Vibrational levels v = 0 to 5 of ¹¹B¹³⁰Te

The ²Σ⁺ state of ¹¹B¹³⁰Te, not rotating and with electron spin ignored, is modelled in cm⁻¹ on the whole line by

H = −4.252 d²/dx² + V, V = 38160y² + 1200y³ − 1000y⁴ − 600y⁵ + 1900y⁶, y = 1 − e⁻ˣ < 1.

Here x = 1.6(r − 1.97) for a bond length r in Å, and the reduced mass 10.149 u gives the kinetic coefficient K = 4.252. V was fitted to CCSD(T)/def2-TZVPP energies from 1.73 to 2.32 Å (rms error 0.8 cm⁻¹ about its unrounded minimum) and made to keep a single well outside that range; the rounded numbers define H.

Enclose the eigenvalues E₀ < … < E₅. Could a single Morse curve have these 6 levels? All claims are about this model, not about experiment.

Bounds, including derived ones and any figure marked "at least", are rounded outwards (lower ones down, upper ones up). Unless stated otherwise, widths and differences come from the printed numbers.

A lower bound on E₅ from a trial function needs one on E₆ first. The Morse curve M = 37700(y + 0.002)² − 10 lies under V, since V − M ≈ 9.849 − 150.8y + 460y² + 1200y³ − 1000y⁴ − 600y⁵ + 1900y⁶ is never negative for y ≤ 1 (Sturm's theorem). Its levels, 802.3521(v + ½) − 4.252(v + ½)² − 10, are lower bounds by the min–max principle: E₀ ≥ 390.1, E₁ ≥ 1183.9, E₂ ≥ 1969.3, E₃ ≥ 2746.1, E₄ ≥ 3514.4, E₅ ≥ 4274.3 and E₆ ≥ 5025.6.

As trial functions take φ_v = exp(−(94.3 − v)x − 94.7e⁻ˣ) L_v^(188.6 − 2v)(189.4e⁻ˣ), with L a Laguerre polynomial. They are the eigenfunctions of a Morse curve close to 38132(y + 0.00106)², and their mean energies ε and variances σ² are rational. Kato's inequalities, ε − σ²/(β − ε) ≤ E_v ≤ ε + σ²/(ε − α) for E_(v−1) ≤ α < ε < β ≤ E_(v+1), pass each level's best bound so far to its neighbour. Going down, the first step is 4303.7306 − 86.116/(5025.6 − 4303.7306) for E₅. Going up from E₀ ≤ 401.725, the first step is 1198.8911 + 44.29/797.1661 for E₁.

v | ε | σ² | lower | upper
0 | 401.7249 | 21.25 | 401.698 | 401.725
1 | 1198.8911 | 44.29 | 1198.834 | 1198.947
2 | 1987.6545 | 41.83 | 1987.600 | 1987.708
3 | 2768.0356 | 36.15 | 2767.988 | 2768.082
4 | 3540.0546 | 45.80 | 3539.994 | 3540.114
5 | 4303.7306 | 86.116 | 4303.611 | 4303.844

Lehmann's method uses all functions at once: if (H − λ)(H − 5025.6) is negative on a j-dimensional space, at least j levels lie between λ and 5025.6, and as at most 6 lie below that, E_(6−j) > λ. Take exp(−(89.3 + k)x − 94.7e⁻ˣ) for k = 0, …, N − 1, which span φ₀ to φ₅ at N = 6. With Ritz values from above, the widths, in parts per million of the fundamental (797.2 cm⁻¹), are as follows. The first row is the table above, and the others are taken before rounding. Only the first row's time includes optimizing the exponents.

functions | E₀ | E₁ | E₂ | E₃ | E₄ | E₅ | time
one each | 34 | 140 | 140 | 120 | 150 | 290 | 600 ms
N = 6 | <0.001 | 0.073 | 1.7 | 13 | 33 | 130 | 7 ms
N = 10 | <0.001 | <0.001 | <0.001 | <0.001 | 0.0055 | 0.032 | 10 ms
N = 14 | <0.001 | <0.001 | <0.001 | <0.001 | <0.001 | <0.001 | 10 ms

For v = 2 and 3, ε is provably below E_v (by up to 0.0068), so the mean alone would have been a false upper bound. The best of these enclosures for ¹¹B¹³⁰Te, rounded outwards, are:

v | E_v | E_v − 2E_(v−1) + E_(v−2)
0 | [401.69945, 401.69946] | –
1 | [1198.88923, 1198.88924] | –
2 | [1987.66129, 1987.66130] | [−8.41774, −8.41770]
3 | [2768.03815, 2768.03816] | [−8.39522, −8.39518]
4 | [3540.04147, 3540.04148] | [−8.37356, −8.37352]
5 | [4303.69202, 4303.69203] | [−8.35279, −8.35275]

A Morse spectrum has equal second differences, so these levels are not one. Extrapolating it from the lowest three gives 10E₂ − 15E₁ + 6E₀ for v = 5. That lies in [4303.47100, 4303.47131], and is too low by at least 0.22 cm⁻¹.

Gaps and ratios use the printed bounds unless stated. Intermediate decimals and uncertified values are each rounded from full precision.